Single positivity conditions for spinless fermions on a graph of six sites and seven bonds

The c are fermion operators, and n = c†c. There are N particles. Enclose the lowest eigenvalue E₀ of
  (a) H = 4n₁n₂ + 4n₁n₃ + 4n₂n₃ + 4n₃n₄ + 4n₃n₅ + 4n₃n₆ + 4n₅n₆ + (c†₁c₂ + c†₁c₃ + c†₂c₃ + c†₃c₄ + c†₃c₅ + c†₃c₆ + c†₅c₆ + h.c.); N = 3
  (b) H = 2n₁n₂ + 2n₁n₃ + 2n₂n₃ + 2n₃n₄ + 2n₃n₅ + 2n₃n₆ + 2n₅n₆ + (c†₁c₂ + c†₁c₃ + c†₂c₃ + c†₃c₄ + c†₃c₅ + c†₃c₆ + c†₅c₆ + h.c.); N = 2

Bounds are rounded outwards (lower ones down, upper ones up). Percentages come from the rounded numbers as printed.

(a) H is unchanged by complex conjugation and the site permutations (1 5 2 6) and (1 2). Average the ground state over the group that these generate, and write ≃ between operators that then have equal means. Then H ≃ 4c†₁c₂ + 8c†₁c₃ + 2c†₃c₄ + 8n₁n₂ + 16n₁n₃ + 4n₃n₄. The aim is to write this as a constant plus positive multiples of operators P with ⟨P⟩ ≥ 0. Below, |A|² is A†A. The standard conditions D, Q and G are A†A for A made of cc, c†c† and c†c, while T1 and T2 are A†A + AA† for ccc and c†cc.

With inequalities on single sites and bonds, the operators are
  P₁ = n₁n₂ (D)
  P₂ = (1 − n₁)(1 − n₂) = 1 − n₁ − n₂ + n₁n₂ ≃ 1 − 2n₁ + n₁n₂ (Q)
  P₃ = |n₁(1 − n₂) + c†₁c₂|² = n₁ + n₂ − 2n₁n₂ + (c†₁c₂ + h.c.) ≃ 2n₁ + 2c†₁c₂ − 2n₁n₂
  P₄ = n₁n₃ (D)
  P₅ = (1 − n₁)(1 − n₃) = 1 − n₁ − n₃ + n₁n₃ (Q)
  P₆ = |n₁(1 − n₃) + c†₁c₃|² = n₁ + n₃ − 2n₁n₃ + (c†₁c₃ + h.c.) ≃ n₁ + n₃ + 2c†₁c₃ − 2n₁n₃
  P₇ = n₃n₄ (D)
  P₈ = (1 − n₃)(1 − n₄) = 1 − n₃ − n₄ + n₃n₄ (Q)
  P₉ = |n₃(1 − n₄) + c†₃c₄|² = n₃ + n₄ − 2n₃n₄ + (c†₃c₄ + h.c.) ≃ n₃ + n₄ + 2c†₃c₄ − 2n₃n₄
Then H ≃ 10P₁ + 2P₂ + 2P₃ + 20P₄ + 4P₅ + 4P₆ + 5P₇ + P₈ + P₉ − 7, so E₀ ≥ −7.

Allowing triangles too, the new operators are
  P₁₀ = Σn − 3 ≃ −3 + 4n₁ + n₃ + n₄ (mean 0)
  P₁₁ = |5n₃(1 − n₄) + c†₃c₄|² = 25n₃ + n₄ − 26n₃n₄ + (5c†₃c₄ + h.c.) ≃ 25n₃ + n₄ + 10c†₃c₄ − 26n₃n₄
  P₁₂ = |c₁ + c₂ + c₃|² = n₁ + n₂ + n₃ + (c†₁c₂ + c†₁c₃ + c†₂c₃ + h.c.) ≃ 2n₁ + n₃ + 2c†₁c₂ + 4c†₁c₃
  P₁₃ = n₁n₂n₃ + (1 − n₁)(1 − n₂)(1 − n₃) = 1 − n₁ − n₂ − n₃ + n₁n₂ + n₁n₃ + n₂n₃ ≃ 1 − 2n₁ − n₃ + n₁n₂ + 2n₁n₃ (T1)
Then 5H ≃ 6P₁ + 12P₄ + 33P₇ + 13P₈ + 12P₁₀ + P₁₁ + 10P₁₂ + 34P₁₃ − 11, so E₀ ≥ −11/5 = −2.2.

For an upper bound, take the product (unnormalized; a ket lists its sites' occupations, and its own creation operators stand in the order of those sites):
  |10⟩ − |01⟩ on sites 1 and 2, with ⟨c†₁c₂⟩ = −1/2, ⟨n₁n₂⟩ = 0, ⟨n₁⟩ = ⟨n₂⟩ = 1/2
  |10⟩ − 7|01⟩ on sites 3 and 4, with ⟨c†₃c₄⟩ = −7/50, ⟨n₃⟩ = 1/50, ⟨n₃n₄⟩ = 0
  |10⟩ − |01⟩ on sites 5 and 6, with ⟨c†₅c₆⟩ = −1/2, ⟨n₅⟩ = ⟨n₆⟩ = 1/2, ⟨n₅n₆⟩ = 0
The blocks are created one after another. Between two of them, hopping has mean 0, and densities are independent. This gives 4·(−1/2) + 2·(−7/50) = −57/25 from the hopping and 8·(1/2)·(1/50) + 8·(1/50)·(1/2) = 4/25 from the interaction. So ⟨H⟩ = −2.12.

Hence −2.2 ≤ E₀ ≤ −2.12, a gap of 3.5% of the energy that the trial state gains by hopping (2.28). Numerically (uncertified) E₀ ≈ −2.1359, so the lower bound has 80% of the slack.

(b) Average as before. Then H ≃ 4c†₁c₂ + 8c†₁c₃ + 2c†₃c₄ + 4n₁n₂ + 8n₁n₃ + 2n₃n₄.

With inequalities on single sites and bonds, the operators are
  P₁ = 2 − Σn ≃ 2 − 4n₁ − n₃ − n₄ (mean 0)
  P₂ = n₁n₂ (D)
  P₃ = |n₁(1 − n₂) + c†₁c₂|² = n₁ + n₂ − 2n₁n₂ + (c†₁c₂ + h.c.) ≃ 2n₁ + 2c†₁c₂ − 2n₁n₂
  P₄ = n₁n₃ (D)
  P₅ = |n₁(1 − n₃) + c†₁c₃|² = n₁ + n₃ − 2n₁n₃ + (c†₁c₃ + h.c.) ≃ n₁ + n₃ + 2c†₁c₃ − 2n₁n₃
  P₆ = |2n₁(1 − n₃) + c†₁c₃|² = 4n₁ + n₃ − 5n₁n₃ + (2c†₁c₃ + h.c.) ≃ 4n₁ + n₃ + 4c†₁c₃ − 5n₁n₃
  P₇ = n₃n₄ (D)
  P₈ = |n₃(1 − n₄) + 2c†₃c₄|² = n₃ + 4n₄ − 5n₃n₄ + (2c†₃c₄ + h.c.) ≃ n₃ + 4n₄ + 4c†₃c₄ − 5n₃n₄
  P₉ = |n₃(1 − n₄) + 3c†₃c₄|² = n₃ + 9n₄ − 10n₃n₄ + (3c†₃c₄ + h.c.) ≃ n₃ + 9n₄ + 6c†₃c₄ − 10n₃n₄
Then 19H ≃ 53P₁ + 152P₂ + 38P₃ + 334P₄ + 16P₅ + 30P₆ + 98P₇ + 2P₈ + 5P₉ − 106, so E₀ ≥ −106/19 ≥ −5.5790.

Allowing triangles too, the new operators are
  P₁₀ = (1 − n₃)(1 − n₄) = 1 − n₃ − n₄ + n₃n₄ (Q)
  P₁₁ = |n₃(1 − n₄) + c†₃c₄|² = n₃ + n₄ − 2n₃n₄ + (c†₃c₄ + h.c.) ≃ n₃ + n₄ + 2c†₃c₄ − 2n₃n₄
  P₁₂ = |c₁ + c₂ + c₃|² = n₁ + n₂ + n₃ + (c†₁c₂ + c†₁c₃ + c†₂c₃ + h.c.) ≃ 2n₁ + n₃ + 2c†₁c₂ + 4c†₁c₃
  P₁₃ = n₁n₂n₃ + (1 − n₁)(1 − n₂)(1 − n₃) = 1 − n₁ − n₂ − n₃ + n₁n₂ + n₁n₃ + n₂n₃ ≃ 1 − 2n₁ − n₃ + n₁n₂ + 2n₁n₃ (T1)
Then H ≃ 2P₂ + 4P₄ + 3P₇ + P₁₀ + P₁₁ + 2P₁₂ + 2P₁₃ − 3, so E₀ ≥ −3.

For an upper bound, take the state:
  |100010⟩ − |100001⟩ − |010010⟩ + |010001⟩ on sites 1, 2, 3, 4, 5 and 6, with ⟨c†₁c₂⟩ = ⟨c†₅c₆⟩ = −1/2, ⟨c†₁c₃⟩ = ⟨c†₂c₃⟩ = ⟨c†₃c₄⟩ = ⟨c†₃c₅⟩ = ⟨c†₃c₆⟩ = ⟨n₁n₂⟩ = ⟨n₁n₃⟩ = ⟨n₂n₃⟩ = ⟨n₃n₄⟩ = ⟨n₃n₅⟩ = ⟨n₃n₆⟩ = ⟨n₅n₆⟩ = 0
This gives 4·(−1/2) = −2 from the hopping and 0 from the interaction. So ⟨H⟩ = −2.

Hence −3 ≤ E₀ ≤ −2, a gap of 50% of the energy that the trial state gains by hopping (2). Numerically E₀ ≈ −2.0000, so the lower bound has all of the slack.